Bosons with frustrated hopping on the zigzag chain at filling 1

Each site of the infinite zigzag chain (short bonds join i to i + 1, and long bonds i to i + 2) holds any number of bosons, n = b†b. A site has 2 short bonds and 2 long bonds.
H = Σ_short K_ij + ½ Σ_long K_ij + Σ u_i, with K_ij = b_i†b_j + h.c. and u = 10n(n − 1).
Bound e, the lowest energy per site at mean density ⟨n⟩ = 1.

Bounds and percentage ranges are rounded outwards (lower ends down, upper ends up). Gaps and other percentages come from the printed numbers.

Anderson's bound writes H as a sum of overlapping cluster Hamiltonians h, each at least its lowest level. A chemical potential handles the density: replacing u by v = u − 1.4n shifts e by −1.4. Each h conserves N = Σ n, so small N can be diagonalized (levels at or near the minimum are rounded down, to certified floors). For the tail of large N, h is bounded by a sum of one-site floors, since ±K_ij ≤ n_i + n_j.
A short bond has h = K₁₂ + (1/3)(v₁ + v₂). On |0, 2⟩, |1, 1⟩, |2, 0⟩ it is [86/15, √2, 0; √2, −14/15, √2; 0, √2, 86/15]. For N = 0…2 the lowest levels are 0, −1.4667, −1.48731. For whole n the floor is (10/3)n² − 4.8n ≥ 5n − 97/15 on each end, so h ≥ 5N − 194/15, which is at least 2.06666 from N = 3 on.
A long bond has 1/2 times the h of a short bond.
So e ≥ 1.4 − 1.48731 − 0.74366 ≥ −0.8310.

For the star of bonds around a site, let h be 0.78u − 7.04n at the centre, plus the mean of 0.17u − 1.23n + K over its 2 short neighbours, plus the mean of 0.05u − 0.15n + 0.5K over its 2 long neighbours. For N = 0…10 the lowest levels are 0, −7.1344, −7.9237, −8.5458, −8.6855, −8.76126, −8.4517, −8.0305, −7.3651, −6.5449, −5.5849. For whole n the floor is 7.8n² − 16.34n ≥ 0.7n − 9.24 on the centre, 0.85n² − 1.965n ≥ 0.7n − 1.93 on each of 2 tips and 0.25n² − 0.575n ≥ 0.7n − 1.575 on each of 2 tips, so h ≥ 0.7N − 16.25, which is at least −8.55 from N = 11 on. The stars add up to H with u replaced by u − 8.42n, so e ≥ 8.42 − 8.76126 ≥ −0.3413.

Trial states bound e from above. The best Gutzwiller product of one-site states that was found has n = 1. On-site energy 0 and hopping 0 give e ≤ 0.0000. Products of clusters of 2 sites, holding 1/2 of the short bonds, give −0.0990. Matrix-product states of bond dimension 2, 4, 8 and 12 give −0.1078, −0.2061, −0.2106 and −0.2107.

In the table, a cluster's bonds first have equal weights within a class, each with its share of its ends. Then each u, n and bond gets its own weight. The chemical potential is optimized for every entry. Sectors up to the listed N are certified one by one. A star's rim is the bonds among its tips. An asterisk means that the tail's floor is reached, so a higher N could do better. Gaps from the reweighted bounds to −0.2107 are relative to T = 0.387, the size of the hopping energy in the matrix-product state.
clusters | sites | N ≤ | states in the largest sector | e ≥ (equal) | e ≥ (reweighted) | gap | seconds
bonds | 2, 2 | 24 | 25 | −0.8310 | −0.8310 | 160% | 0.3
pairs of adjacent bonds of one class | 3, 3 | 6 | 28 | −0.5945 | −0.5334 | 83% | 0.3
triangles | 3 | 6 | 28 | −0.3552 | −0.3552 | 37% | 0.08
two triangles on one bond | 4 | 8 | 165 | −0.2925 | −0.2649 | 14% | 0.4
stars | 5 | 11 | 1365 | −0.4057 | −0.3411 | 34% | 6
stars with their rims | 5 | 14 | 3060 | −0.2666 | −0.2232* | 3.2% | 22
6 consecutive sites | 6 | 11 | 4368 | −0.2542 | −0.2205* | 2.5% | 50

For the 6 consecutive sites, leaving the weights of n, of u or of the bonds unoptimized gives −0.2356, −0.2440 or −0.2493. With all weights free, also making equivalent sites agree on every P(n) up to n = 4 gives −0.2191. Thus −0.2191 ≤ e ≤ −0.2107, and the Gutzwiller bound is too high by 54% to 57% of T.

With the hopping scaled by s, using reweighted stars with their rims (the Gutzwiller bound stays at 0):
s | e ≥
1/4 | −0.0153
1/2 | −0.0594
3/4 | −0.1296
5/4 | −0.3378 (limited by the tail)
3/2 | −0.4713 (limited by the tail)
2 | −0.7877 (limited by the tail)
As e is concave in s, the true hopping energy at s = 1 is at least (−0.3378 + 0.2107)/0.25 = −0.5084 and at most (−0.2107 + 0.1296)/0.25 = −0.3244.